A one-dimensional cluster A₄B with contact forces

The real line holds four bosons A of mass 5 and one particle B of mass 4. H = Σpᵢ²/2mᵢ + Σgᵢⱼδ(xᵢ − xⱼ) over ten pairs (ħ = 1), where g(AA) = 0 and g(AB) = −1. Is A₄B stable, and where is the bottom E of its spectrum?

Decimal bounds, including those on the margin of stability, are rounded outwards (lower ones down, upper ones up). Percentages come from the printed bounds.

A pair of reduced mass μ has the cusp exp(−κ|x|), with κ = −μg: κ(AA) = 0 × 5/2 = 0 and κ(AB) = 1 × 20/9 = 20/9. So AB is bound at −½ × 20/9 × 1 = −10/9.

Hall–Post: the internal kinetic energy is the sum of the pairs' relative ones with weights (mᵢ + mⱼ)/24, and each weight divides that pair's energy. That gives E ≥ −4 × (10/9)/(3/8) = −320/27 ≥ −11.8519.

Barta: E is at least the least Hψ/ψ of any positive ψ. The product ψ of the ten cusps cancels every δ, and decays in each gap at the rate a = Σκ of the pairs spanning it. With vᵢ = −∂ᵢ ln ψ/mᵢ, the three orderings up to reflection have
ordering | a | v | Hψ/ψ = −Σ½mv² | probability
AAAAB | 20/9, 40/9, 20/3, 80/9 | −4/9, −4/9, −4/9, −4/9, 20/9 | −40/81 − 40/81 − 40/81 − 40/81 − 800/81 = −320/27 | 1/8
AAABA | 20/9, 40/9, 20/3, 20/9 | −4/9, −4/9, −4/9, 10/9, 4/9 | −40/81 − 40/81 − 40/81 − 200/81 − 40/81 = −40/9 | 1/2
AABAA | 20/9, 40/9, 40/9, 20/9 | −4/9, −4/9, 0, 4/9, 4/9 | −40/81 − 40/81 − 40/81 − 40/81 = −160/81 | 3/8
The least value, in AAAAB, proves E ≥ −320/27 ≥ −11.8519. The probabilities go as 1/Πa, halved for AABAA with no separate mirror image, and averaging gives E ≤ −40/9 ≤ −4.4444.

The v need not be a gradient. Squaring ∂ᵢ + mᵢvᵢ proves E ≥ −max Σ½mv² whenever the separation speeds of two neighbours, before and after their exchange, add up to at least −2g: 0 for AA and 2 for AB. The optimum rounds to this, with v reversed and negated in mirror images.
ordering | v | Σ½mv²
AAAAB | −0.3, −0.3, −0.3, −0.3, 1.5 | 5.4
AAABA | −0.52, −0.52, −0.52, 0.75, 0.95 | 5.40925
AABAA | −0.73, −0.73, 0, 0.73, 0.73 | 5.329
In AAABA, for instance, AA has 2 × 0 = 0, AB has 1.27 + 0.73 = 2 with AABAA and BA has 0.2 + 1.8 = 2 with AAAAB. Hence E ≥ −5.40925.

For an upper bound, let the rate in a gap depend freely on the two groups that it separates: a = 3.2 for A–A₃B, 7.1 for B–A₄, 5.6 for A₂–A₂B and 6.9 for AB–A₃.
ordering | probability | v | Σ½mv² | contacts Σga
AAAAB | 0.2181 | −0.64, −0.48, −0.26, −0.04, 1.775 | 8.074 | −7.1
AAABA | 0.4838 | −0.64, −0.48, −0.26, 0.925, 0.64 | 4.504 | −6.9 − 3.2 = −10.1
AABAA | 0.2981 | −0.64, −0.48, 0, 0.48, 0.64 | 3.200 | −5.6 − 5.6 = −11.2
The unrounded entries give E ≤ −4.8796, and sums of 3, 8 and 24 such functions, with identical particles told apart and then symmetrized, give −4.9764, −5.0157 and −5.0325 (9.1 s).

Against E ≤ −5.0325, relative gaps are 136% for Hall–Post, 136% for Barta and 7.1% for the unrounded v, whose bound is −5.3878 (10 ms). Uncertified, the optimum's multipliers (and the trial state) give probability 0.431 (0.469) to AAABA, 0.227 (0.274) to AABAA and 0.342 (0.257) to AAAAB, while ⟨δ⟩ is 1.35 (1.54) for AA and 2.69 (2.52) for AB.

The same bound on the fragments gives thresholds of at least −3.8643 for A + A₃B, at least −2.4267 for A₂ + A₂B, −10/9 for AB + A₃ and 0 for B + A₄. So A₄B is stable, by at least 1.1682, or about 23% of |E|.